Do the charges −1, −0.95 and 1.2 bind at masses 1, 1 and 1/4?

In the 3D continuum (ħ = 1), three particles with masses 1, 1 and 1/4 and charges −1, −0.95 and 1.2 have
H = p₁²/2 + p₂²/2 + 2p₃² + 0.95/r₁₂ − 1.2/r₁₃ − 1.14/r₂₃.
E is the bottom of the spectrum at zero total momentum, with no exchange symmetry imposed.

Final and intermediate bounds are rounded outwards (lower ones down, upper ones up), with their coefficients rounded in the safe direction. Percentages come from the printed numbers.

1. The threshold. The atom 13 has reduced mass 0.2 and energy −0.144 and the atom 23 has reduced mass 0.2 and energy −0.12996, so binding means E < −0.144. Far away, particle 2 feels −0.19/r, which guarantees some binding but not how much.

2. One exponential. Any state's mean energy bounds E from above. Put r₁₂ = x + y, r₁₃ = x + z, r₂₃ = y + z, with volume r₁₂r₁₃r₂₃ dx dy dz. For the weight exp(−αx − βy − γz), let Π = αβγ. In units of 1/Π³, the overlap (the integral of 1) is 2(α + β + γ)(αβ + αγ + βγ) − 4Π, and the integral of 1/r₁₂ is 2α²β² + (α + β + γ)Π. By parts, ψ = e^(−F) has ⟨p²⟩ = ⟨∇²F⟩/2. Between two exponentials with exponents a, b and a′, b′ at a particle, its p² gives (a + b)(a′ + b′) − (ab′ + a′b)(1 − cos θ), with θ the angle there, and the integral of 1 − cos θ₁ is 4α²(β + γ). Take ψ = exp(−r₁₂/2 − 4r₁₃ − 5r₂₃/2).
ψ² has (α, β, γ) = (9, 6, 13), Π = 702 and overlap 2·28·249 − 4·702 = 11136. 1/r₁₂ gives 2·54² + 19656 = 25488, 1/r₁₃ gives 2·117² + 19656 = 47034 and 1/r₂₃ gives 2·78² + 19656 = 31824.
Then p₁² gives (1/2)·25488 + 4·47034 = 200880, p₂² gives (1/2)·25488 + (5/2)·31824 = 92304 and p₃² gives 4·47034 + (5/2)·31824 = 267696. The kinetic energy is (1/2)·200880 + (1/2)·92304 + 2·267696 = 681984 and the net attraction is −0.95·25488 + 1.2·47034 + 1.14·31824 = 68506.56.
Multiplying the exponents by λ gives ⟨H⟩ ≤ 61.2414λ² − 6.15181λ. At λ ≈ 0.05023, E ≤ −6.15181²/(4·61.2414) ≤ −0.15449. That is 7.3% below −0.144.

3. Two exponentials. Take ψ = φ + 2χ/3, with φ = exp(−r₁₂ − 7r₁₃ − 2r₂₃) and χ = exp(−r₁₂ − 2r₁₃ − 7r₂₃).
φ² has (α, β, γ) = (16, 6, 18), Π = 1728 and overlap 2·40·492 − 4·1728 = 32448. 1/r₁₂ gives 2·96² + 69120 = 87552, 1/r₁₃ gives 2·288² + 69120 = 235008 and 1/r₂₃ gives 2·108² + 69120 = 92448.
Then p₁² gives 87552 + 7·235008 = 1732608, p₂² gives 87552 + 2·92448 = 272448 and p₃² gives 7·235008 + 2·92448 = 1829952. The kinetic energy is (1/2)·1732608 + (1/2)·272448 + 2·1829952 = 4662432 and the net attraction is −0.95·87552 + 1.2·235008 + 1.14·92448 = 304225.92.
φχ has (α, β, γ) = (11, 11, 18), Π = 2178 and overlap 2·40·517 − 4·2178 = 32648. 1/r₁₂ gives 2·121² + 87120 = 116402, 1/r₁₃ gives 2·198² + 87120 = 165528 and 1/r₂₃ gives 2·198² + 87120 = 165528. The three 1 − cos θ give 14036, 14036 and 28512.
Then p₁² gives 24·32648 − 9·14036 = 657228, p₂² gives 24·32648 − 9·14036 = 657228 and p₃² gives 81·32648 − 53·28512 = 1133352. The kinetic energy is (1/2)·657228 + (1/2)·657228 + 2·1133352 = 2923932 and the net attraction is −0.95·116402 + 1.2·165528 + 1.14·165528 = 276753.62.
χ² has (α, β, γ) = (6, 16, 18), Π = 1728 and overlap 2·40·492 − 4·1728 = 32448. 1/r₁₂ gives 2·96² + 69120 = 87552, 1/r₁₃ gives 2·108² + 69120 = 92448 and 1/r₂₃ gives 2·288² + 69120 = 235008.
Then p₁² gives 87552 + 2·92448 = 272448, p₂² gives 87552 + 7·235008 = 1732608 and p₃² gives 2·92448 + 7·235008 = 1829952. The kinetic energy is (1/2)·272448 + (1/2)·1732608 + 2·1829952 = 4662432 and the net attraction is −0.95·87552 + 1.2·92448 + 1.14·235008 = 295672.32.
Relative to φ², the other two have the weights (4/3)·(96/121)³ ≈ 0.6658805 and (4/9)·1³ = 4/9. The sums are about 68609.00 for the norm, 8681613 for the kinetic energy and 619920.7 for the attraction.
Multiplying the exponents by λ gives ⟨H⟩ ≤ 126.538λ² − 9.03555λ. At λ ≈ 0.03570, E ≤ −9.03555²/(4·126.538) ≤ −0.16129.

Result: E ≤ −0.16129. The system is bound by at least 0.16129 − 0.144 = 0.01729, or about 12.0% of the atom's binding energy. A large basis gives −0.16856 (uncertified), so the proof finds about 70% of the binding.
Step 3's state has ⟨1/r₁₂⟩ ≤ 0.107, ⟨1/r₁₃⟩ ≈ 0.201 and ⟨1/r₂₃⟩ ≈ 0.160. So it stays below −0.144 while the coefficient of 1/r₁₂ is under 0.95 + 0.01729/0.107 ≥ 1.11.

Second case. Three particles with masses 1, 1 and 1/4 and charges −1, −1.05 and 1.2 have
H = p₁²/2 + p₂²/2 + 2p₃² + 1.05/r₁₂ − 1.2/r₁₃ − 1.26/r₂₃.

1. The threshold. The atom 13 has reduced mass 0.2 and energy −0.144 and the atom 23 has reduced mass 0.2 and energy −0.15876, so binding means E < −0.15876. Far away, particle 1 feels −0.15/r, which guarantees some binding but not how much.

2. One exponential. Take ψ = exp(−r₁₂/2 − 5r₁₃/2 − 5r₂₃).
ψ² has (α, β, γ) = (6, 11, 15), Π = 990 and overlap 2·32·321 − 4·990 = 16584. 1/r₁₂ gives 2·66² + 31680 = 40392, 1/r₁₃ gives 2·90² + 31680 = 47880 and 1/r₂₃ gives 2·165² + 31680 = 86130.
Then p₁² gives (1/2)·40392 + (5/2)·47880 = 139896, p₂² gives (1/2)·40392 + 5·86130 = 450846 and p₃² gives (5/2)·47880 + 5·86130 = 550350. The kinetic energy is (1/2)·139896 + (1/2)·450846 + 2·550350 = 1396071 and the net attraction is −1.05·40392 + 1.2·47880 + 1.26·86130 = 123568.2.
Multiplying the exponents by λ gives ⟨H⟩ ≤ 84.1819λ² − 7.45104λ. At λ ≈ 0.04426, E ≤ −7.45104²/(4·84.1819) ≤ −0.16487. That is 3.8% below −0.15876.

3. Two exponentials. Take ψ = φ + 0.9χ, with φ = exp(−r₁₂ − 9r₁₃ − 3r₂₃) and χ = exp(−r₁₂ − 2r₁₃ − 9r₂₃).
φ² has (α, β, γ) = (20, 8, 24), Π = 3840 and overlap 2·52·832 − 4·3840 = 71168. 1/r₁₂ gives 2·160² + 199680 = 250880, 1/r₁₃ gives 2·480² + 199680 = 660480 and 1/r₂₃ gives 2·192² + 199680 = 273408.
Then p₁² gives 250880 + 9·660480 = 6195200, p₂² gives 250880 + 3·273408 = 1071104 and p₃² gives 9·660480 + 3·273408 = 6764544. The kinetic energy is (1/2)·6195200 + (1/2)·1071104 + 2·6764544 = 17162240 and the net attraction is −1.05·250880 + 1.2·660480 + 1.26·273408 = 873646.08.
φχ has (α, β, γ) = (13, 14, 23), Π = 4186 and overlap 2·50·803 − 4·4186 = 63556. 1/r₁₂ gives 2·182² + 209300 = 275548, 1/r₁₃ gives 2·299² + 209300 = 388102 and 1/r₂₃ gives 2·322² + 209300 = 416668. The three 1 − cos θ give 25012, 28224 and 57132.
Then p₁² gives 30·63556 − 11·25012 = 1631548, p₂² gives 40·63556 − 12·28224 = 2203552 and p₃² gives 132·63556 − 87·57132 = 3418908. The kinetic energy is (1/2)·1631548 + (1/2)·2203552 + 2·3418908 = 8755366 and the net attraction is −1.05·275548 + 1.2·388102 + 1.26·416668 = 701398.68.
χ² has (α, β, γ) = (6, 20, 22), Π = 2640 and overlap 2·48·692 − 4·2640 = 55872. 1/r₁₂ gives 2·120² + 126720 = 155520, 1/r₁₃ gives 2·132² + 126720 = 161568 and 1/r₂₃ gives 2·440² + 126720 = 513920.
Then p₁² gives 155520 + 2·161568 = 478656, p₂² gives 155520 + 9·513920 = 4780800 and p₃² gives 2·161568 + 9·513920 = 4948416. The kinetic energy is (1/2)·478656 + (1/2)·4780800 + 2·4948416 = 12526560 and the net attraction is −1.05·155520 + 1.2·161568 + 1.26·513920 = 678124.8.
Relative to φ², the other two have the weights 1.8·(1920/2093)³ ≈ 1.389532 and 0.81·(16/11)³ ≈ 2.492682. The sums are about 298752 for the norm, 60552800 for the kinetic energy and 3538610 for the attraction.
Multiplying the exponents by λ gives ⟨H⟩ ≤ 202.686λ² − 11.8446λ. At λ ≈ 0.02922, E ≤ −11.8446²/(4·202.686) ≤ −0.17304.

Result: E ≤ −0.17304. The system is bound by at least 0.17304 − 0.15876 = 0.01428, or about 9.0% of the atom's binding energy. A large basis gives −0.18068 (uncertified), so the proof finds about 65% of the binding.
Step 3's state has ⟨1/r₁₂⟩ ≤ 0.1000, ⟨1/r₁₃⟩ ≈ 0.157 and ⟨1/r₂₃⟩ ≈ 0.209. So it stays below −0.15876 while the coefficient of 1/r₁₂ is under 1.05 + 0.01428/0.1000 ≥ 1.19.